Kambe's coupling scheme for a Heisenberg magnet on a graph of six sites and 13 bonds

Site i has spin sᵢ and spin vector Sᵢ (ħ = 1). Find the lowest eigenvalue E₀, and the fields h at which the magnetization jumps when −hΣᵢ Sᵢᶻ is added, for
  (a) H = 2S₁·S₂ + 6S₁·S₄ + 6S₁·S₅ + S₁·S₆ + 6S₂·S₄ + 6S₂·S₅ + S₂·S₆ + 6S₃·S₄ + 6S₃·S₅ + S₃·S₆ + S₄·S₅ + S₄·S₆ + S₅·S₆, with all spins 1/2
  (b) H = 2S₁·S₂ + 2S₁·S₄ + 2S₁·S₅ + S₁·S₆ + 2S₂·S₄ + 2S₂·S₅ + S₂·S₆ + 2S₃·S₄ + 2S₃·S₅ + S₃·S₆ − S₄·S₅ + S₄·S₆ + S₅·S₆, with spin 3/2 on sites 1 and 2; 1 on sites 3, 4, 5 and 6
  (c) H = S₁·S₂ + 5S₁·S₄ + 5S₁·S₅ + 3S₁·S₆ + 5S₂·S₄ + 5S₂·S₅ + 3S₂·S₆ + 5S₃·S₄ + 5S₃·S₅ + 3S₃·S₆ + S₄·S₅ + 3S₄·S₆ + 3S₅·S₆, with spin 1 on sites 1, 2 and 3; 1/2 on sites 4, 5 and 6
  (d) H = S₁·S₂ + S₁·S₄ + S₁·S₅ + 3S₁·S₆ + S₂·S₄ + S₂·S₅ + 3S₂·S₆ + S₃·S₄ + S₃·S₅ + 3S₃·S₆ + 2S₄·S₅ + 3S₄·S₆ + 3S₅·S₆, with spin 5/2 on sites 1 and 2; 1/2 on sites 3, 4, 5 and 6

(a) Let A = S₁ + S₂, B = A + S₃, C = S₄ + S₅, D = B + C, S = D + S₆. Then
  H = 2S₁·S₂ + S₄·S₅ + 6B·C + D·S₆ = A² − 3B² − (5/2)C² + (5/2)D² + (1/2)S² − 21/8.
These squares commute, a group of spin p has the square p(p + 1), and only the triangle rule ties their spins. For each spin of each group, keep the least sum of the terms within it, with the spins of its two parts that reach it:
  For A, spin 0 gives 0; 1 gives 2
  For B, spin 1/2 from (0, 1/2) gives −9/4; 3/2 from (1, 1/2) gives 2 − 45/4 = −37/4
  For C, spin 0 gives 0; 1 gives −5
  For D, spin 1/2 from (3/2, 1) gives −37/4 − 5 + 15/8 = −99/8; 3/2 from (3/2, 1) gives −37/4 − 5 + 75/8 = −39/8; 5/2 from (3/2, 1) gives −37/4 − 5 + 175/8 = 61/8
  For S, spin 0 from (1/2, 1/2) gives −99/8; 1 from (1/2, 1/2) gives −99/8 + 1 = −91/8; 2 from (3/2, 1/2) gives −39/8 + 3 = −15/8; 3 from (5/2, 1/2) gives 61/8 + 6 = 109/8

So E₀ = −99/8 − 21/8 = −15, at total spin 0. Minimizing each square separately would give −17, 13% too low. The slopes of the lower convex hull of the last line are the fields: the magnetization jumps to 1 at h = 1, to 2 at h = 19/2 and to 3 at h = 31/2.

(b) With the same groups,
  H = 2S₁·S₂ − S₄·S₅ + 2B·C + D·S₆ = A² − B² − (3/2)C² + (1/2)D² + (1/2)S² − 13/2.
The least partial sums are
  For A, spin 0 gives 0; 1 gives 2; 2 gives 6; 3 gives 12
  For B, spin 0 from (1, 1) gives 2; 1 from (0, 1) gives −2; 2 from (1, 1) gives 2 − 6 = −4; 3 from (2, 1) gives 6 − 12 = −6; 4 from (3, 1) gives 12 − 20 = −8
  For C, spin 0 gives 0; 1 gives −3; 2 gives −9
  For D, spin 0 from (2, 2) gives −4 − 9 = −13; 1 from (3, 2) gives −6 − 9 + 1 = −14; 2 from (4, 2) gives −8 − 9 + 3 = −14; 3 from (4, 2) gives −8 − 9 + 6 = −11; 4 from (4, 2) gives −8 − 9 + 10 = −7; 5 from (4, 2) gives −8 − 9 + 15 = −2; 6 from (4, 2) gives −8 − 9 + 21 = 4
  For S, spin 0 from (1, 1) gives −14; 1 from (1, 1) gives −14 + 1 = −13; 2 from (1, 1) gives −14 + 3 = −11; 3 from (2, 1) gives −14 + 6 = −8; 4 from (3, 1) gives −11 + 10 = −1; 5 from (4, 1) gives −7 + 15 = 8; 6 from (5, 1) gives −2 + 21 = 19; 7 from (6, 1) gives 4 + 28 = 32

So E₀ = −14 − 13/2 = −41/2, at total spin 0. Minimizing each square separately would give −71/2, 73% too low. The magnetization jumps to 1 at h = 1, to 2 at h = 2, to 3 at h = 3, to 4 at h = 7, to 5 at h = 9, to 6 at h = 11 and to 7 at h = 13.

(c) With the same groups,
  H = S₁·S₂ + S₄·S₅ + 5B·C + 3D·S₆ = (1/2)A² − (5/2)B² − 2C² + D² + (3/2)S² − 31/8.
The least partial sums are
  For A, spin 0 gives 0; 1 gives 1; 2 gives 3
  For B, spin 0 from (1, 1) gives 1; 1 from (0, 1) gives −5; 2 from (1, 1) gives 1 − 15 = −14; 3 from (2, 1) gives 3 − 30 = −27
  For C, spin 0 gives 0; 1 gives −4
  For D, spin 0 from (1, 1) gives −5 − 4 = −9; 1 from (2, 1) gives −14 − 4 + 2 = −16; 2 from (3, 1) gives −27 − 4 + 6 = −25; 3 from (3, 1) gives −27 − 4 + 12 = −19; 4 from (3, 1) gives −27 − 4 + 20 = −11
  For S, spin 1/2 from (1, 1/2) gives −16 + 9/8 = −119/8; 3/2 from (2, 1/2) gives −25 + 45/8 = −155/8; 5/2 from (2, 1/2) gives −25 + 105/8 = −95/8; 7/2 from (3, 1/2) gives −19 + 189/8 = 37/8; 9/2 from (4, 1/2) gives −11 + 297/8 = 209/8

So E₀ = −155/8 − 31/8 = −93/4, at total spin 3/2. Minimizing each square separately would give −147/4, 58% too low. The magnetization jumps to 5/2 at h = 15/2, to 7/2 at h = 33/2 and to 9/2 at h = 43/2.

(d) With the same groups,
  H = S₁·S₂ + 2S₄·S₅ + B·C + 3D·S₆ = (1/2)A² − (1/2)B² + (1/2)C² − D² + (3/2)S² − 91/8.
The least partial sums are
  For A, spin 0 gives 0; 1 gives 1; 2 gives 3; 3 gives 6; 4 gives 10; 5 gives 15
  For B, spin 1/2 from (0, 1/2) gives −3/8; 3/2 from (1, 1/2) gives 1 − 15/8 = −7/8; 5/2 from (2, 1/2) gives 3 − 35/8 = −11/8; 7/2 from (3, 1/2) gives 6 − 63/8 = −15/8; 9/2 from (4, 1/2) gives 10 − 99/8 = −19/8; 11/2 from (5, 1/2) gives 15 − 143/8 = −23/8
  For C, spin 0 gives 0; 1 gives 1
  For D, spin 1/2 from (1/2, 0) gives −3/8 − 3/4 = −9/8; 3/2 from (3/2, 0) gives −7/8 − 15/4 = −37/8; 5/2 from (5/2, 0) gives −11/8 − 35/4 = −81/8; 7/2 from (7/2, 0) gives −15/8 − 63/4 = −141/8; 9/2 from (9/2, 0) gives −19/8 − 99/4 = −217/8; 11/2 from (11/2, 0) gives −23/8 − 143/4 = −309/8; 13/2 from (11/2, 1) gives −23/8 + 1 − 195/4 = −405/8
  For S, spin 0 from (1/2, 1/2) gives −9/8; 1 from (3/2, 1/2) gives −37/8 + 3 = −13/8; 2 from (5/2, 1/2) gives −81/8 + 9 = −9/8; 3 from (7/2, 1/2) gives −141/8 + 18 = 3/8; 4 from (9/2, 1/2) gives −217/8 + 30 = 23/8; 5 from (11/2, 1/2) gives −309/8 + 45 = 51/8; 6 from (13/2, 1/2) gives −405/8 + 63 = 99/8; 7 from (13/2, 1/2) gives −405/8 + 84 = 267/8

So E₀ = −13/8 − 91/8 = −13, at total spin 1. Minimizing each square separately would give −78, 500% too low. The magnetization jumps to 2 at h = 1/2, to 3 at h = 3/2, to 4 at h = 5/2, to 5 at h = 7/2, to 6 at h = 6 and to 7 at h = 21.